Be³⁺ in a spherical cavity with a Robin wall: local-energy bounds

In atomic units, H = −½∇² − 4/r acts in the 3D continuum region r < 1.5, with ∂ψ/∂r = −½ψ at r = 1.5. Bound E, the lowest level with ℓ = 2, from both sides. Levels are counted within that sector.

Bounds are rounded outwards (lower ones down, upper ones up). Gaps come from the printed numbers.

Put r = 1.5x and write the radial function as r² f(x). On 0 < x < 1,
  Hf = [−2x f″ − 12f′ − 24f]/(9x).
The boundary condition is f′(1) = −(11/4)f(1). If f > 0 inside, E lies between the extremes of the local energy e = Hf/f (Barta). For e to stay finite, f needs f′(0) = −2f(0) (the cusp).

For f = a₀ + a₁x + a₂x² that means 2a₀ + a₁ = 0 and 11a₀ + 15a₁ + 19a₂ = 0, so f = 1 − 2x + x². It has a multiple zero at an end, and gives no two-sided bound.

Degree 4 allows:
  f = 39 − 78x + 69x² − 33x³ + 7x⁴,
  f′ = −78 + 138x − 99x² + 28x³,
  f″ = 138 − 198x + 84x²,
  9x·Hf = −60x − 72x² + 288x³ − 168x⁴,
  e = (−20 − 24x + 96x² − 56x³)/(117 − 234x + 207x² − 99x³ + 21x⁴).
Expand both polynomials in x^j(1 − x)^(4 − j):
j | numerator | denominator | ratio
0 | −20 | 117 | −0.171
1 | −104 | 234 | −0.444
2 | −96 | 207 | −0.464
3 | −16 | 81 | −0.198
4 | −4 | 12 | −0.333
The denominators are positive, so f has no other zero and e is a weighted mean of the ratios. Rows 2 and 0, rounded outwards, prove −0.464 ≤ E ≤ −0.170. Subdivision sharpens that to −0.371 ≤ E ≤ −0.170, with e least near x = 0.55.

Degree 7 does better:
  f = 1924 − 3848x + 3500x² − 1985x³ + 801x⁴ − 242x⁵ + 52x⁶ − 6x⁷,
  f′ = −3848 + 7000x − 5955x² + 3204x³ − 1210x⁴ + 312x⁵ − 42x⁶,
  f″ = 7000 − 11910x + 9612x² − 4840x³ + 1560x⁴ − 252x⁵,
  9x·Hf = −5648x + 11280x² − 10032x³ + 4976x⁴ − 1056x⁵ − 240x⁶ + 144x⁷,
  e = (−5648 + 11280x − 10032x² + 4976x³ − 1056x⁴ − 240x⁵ + 144x⁶)/(17316 − 34632x + 31500x² − 17865x³ + 7209x⁴ − 2178x⁵ + 468x⁶ − 54x⁷).
Expand both polynomials in x^j(1 − x)^(7 − j):
j | numerator | denominator | ratio
0 | −5648 | 17316 | −0.32617
1 | −28256 | 86580 | −0.32636
2 | −60960 | 187344 | −0.32539
3 | −73664 | 226215 | −0.32564
4 | −53552 | 164169 | −0.32620
5 | −23280 | 71415 | −0.32598
6 | −5616 | 17199 | −0.32653
7 | −576 | 1764 | −0.32653
Rows 6 and 2, rounded outwards, prove −0.32654 ≤ E ≤ −0.32539. Subdivision sharpens that to −0.32654 ≤ E ≤ −0.32582, with e least at x = 1.

The next level in the sector is Δ ≈ 7.46 higher. Polynomials fitted to flatten e about a numerical solution's energy, checked exactly, give:
degree | lower | upper | gap/Δ | seconds
4 | −0.40 | −0.25 | 0.020 | 0.008
6 | −0.32662 | −0.32584 | 1.0e-4 | 0.009
8 | −0.3262329 | −0.3262307 | 2.9e-7 | 0.01

At E ≈ −0.3262 the eigenfunction's series begins 1 − 2x + 1.82x² − 1.03x³ + 0.418x⁴ − 0.131x⁵, and f/1924 begins 1 − 2x + 1.82x² − 1.03x³ + 0.416x⁴ − 0.126x⁵. The printed f of degree 7 has ⟨r⟩ ≈ 1.183, against 1.183 for the eigenfunction (both uncertified). Its bounds are 9.7e-5 Δ apart, while its mean energy agrees with E to 1e-8 Δ.

Local-energy bounds on the lowest level at four values of ℓ:
ℓ | lower | upper
0 | −8.0134 | −8.0133
1 | −2.4052 | −2.4051
2 | −0.3263 | −0.3262
3 | 1.9878 | 1.9879
So E lies above the lowest levels of ℓ = 0 and 1, and below every level of ℓ = 3.